Stark shift of FNS at 50 kV/cm

Treat FNS as a rigid rotor with principal axes a, b and c, ignoring nuclear spin. Its calculated dipole (B3LYP/def2-TZVPPD) is 1.96 D along the a axis and 0.46 D along the b axis. With no angular momentum about the field, a state is a function of the field's direction n = (x, y, z) in the frame (a, b, c). In GHz, with its rounded rotational constants, a coupling of 0.5034 per D·kV/cm and L = −i n×∇ on the unit sphere,

H = 67.8 L_x² + 6.75 L_y² + 6.14 L_z² − 49.3x − 11.6y.

Bound its lowest eigenvalue E, and how well 50 kV/cm orients the dipole. All claims are about this model, not about experiment.

Bounds, including derived ones and any figure marked "at least", are rounded outwards (lower ones down, upper ones up), and the field term's minimum is rounded down. Gaps and percentages come from the printed bounds.

The field term alone gives E ≥ −50.6464. To use the kinetic energy, take Barta's bound E ≥ min Hψ/ψ with ψ = exp(k·n). The linear part of this local energy is (12.89k_x − 49.3)x + (73.94k_y − 11.6)y, when k_z = 0, and the rest is −67.8(n×k)_x² − 6.75(n×k)_y² − 6.14(n×k)_z². Cancelling the linear part, with k ≈ (3.82, 0.157, 0), proves E ≥ −100.5, worse than before. The better choice k = (1.6, 0.13, 0) has

Hψ/ψ ≈ −28.676x − 1.988y − 0.104x² + 2.554xy − 15.718y² − 18.426z².

Add 18.43(x² + y² + z² − 1), which is zero, and complete the squares:

18.33(x + 0.06969y − 0.7824)² + 2.623(y + 0.002016)² + 0.00418z² − 29.648.

Done in exact fractions, this gives E ≥ −29.65.

From above, k = (1.9, 0.13, 0) has |⟨n⟩| = coth 2|k| − 1/(2|k|) = 0.738440, with |k| = 1.90444, and energy (0.738440/1.90444)(6.445·1.9² + 36.97·0.13² − 49.3·1.9 − 11.6·0.13). Hence E ≤ −27.64.

For a convergent ladder, keep the spherical harmonics up to J, and within the rest replace the field term by its minimum, about −50.6464. That lowers H and leaves only shell J + 1 coupled; higher shells lie above 6.14(J + 2)(J + 3) − 50.6464. At J = 0 the coupled levels solve E = −49.3²/[3(−37.76 − E)] − 11.6²/[3(23.29 − E)], the rest of shell 1 lies at 23.90, and the bound is the least of all these.

J | lower | Ritz (upper) | gap/|E| | time
0 | −54 | 0 | 195% | 6 ms
1 | −37 | −23 | 50% | 5 ms
2 | −28.19 | −27.29 | 3.2% | 5 ms
3 | −27.758 | −27.730 | 0.10% | 6 ms
4 | −27.74881 | −27.74837 | 0.0016% | 7 ms
5 | −27.748715 | −27.748711 | 1.4×10⁻⁵% | 10 ms
6 | −27.748715 | −27.748714 | 3.6×10⁻⁶% | 9 ms

So the exponentials miss E by 6.9% from below and 0.39% from above, and the ladder passes them at J = 2 and J = 3. Second-order perturbation theory, −(49.3²/12.89 + 11.6²/73.94)/3 = −63.5, is too low by at least 35. Harmonic libration about the field, with quanta 24.94 and 31.75, gives half their sum less 50.6464, or −22.3, too high by at least 5.4. Taken alone, the dipole along a gives [−27.447, −27.446] and the dipole along b gives [−0.60436, −0.60435]; their sum is too low by at least 0.30.

E is concave in the field, and its slope against the relative field is −√(49.3² + 11.6²)⟨cos⟩, for the angle between dipole and field. At 49.5 and 50.5 kV/cm it is at least −27.37843 and −28.11967, against at most −27.74871 midway. So (−27.37843 + 27.74871)/0.01 ≤ √(49.3² + 11.6²)⟨cos⟩ ≤ (−27.74871 + 28.11967)/0.01, and for FNS ⟨cos⟩ lies in [0.7311, 0.7325]. The last Ritz state has ⟨n⟩ = (0.739, 0.052, 0), uncertified, for a dipole along (0.973, 0.229, 0). The next eigenvalue of this H, 12.89 above E without a field, lies in [14.34589, 14.34590] by the last row's matrices, which is 42.0946 to 42.0947 above it.

Gaps and ratios use the printed bounds unless stated. Intermediate decimals and uncertified values are each rounded from full precision. The comparisons with E use the table's best bounds, which are tighter than the worked exponentials'.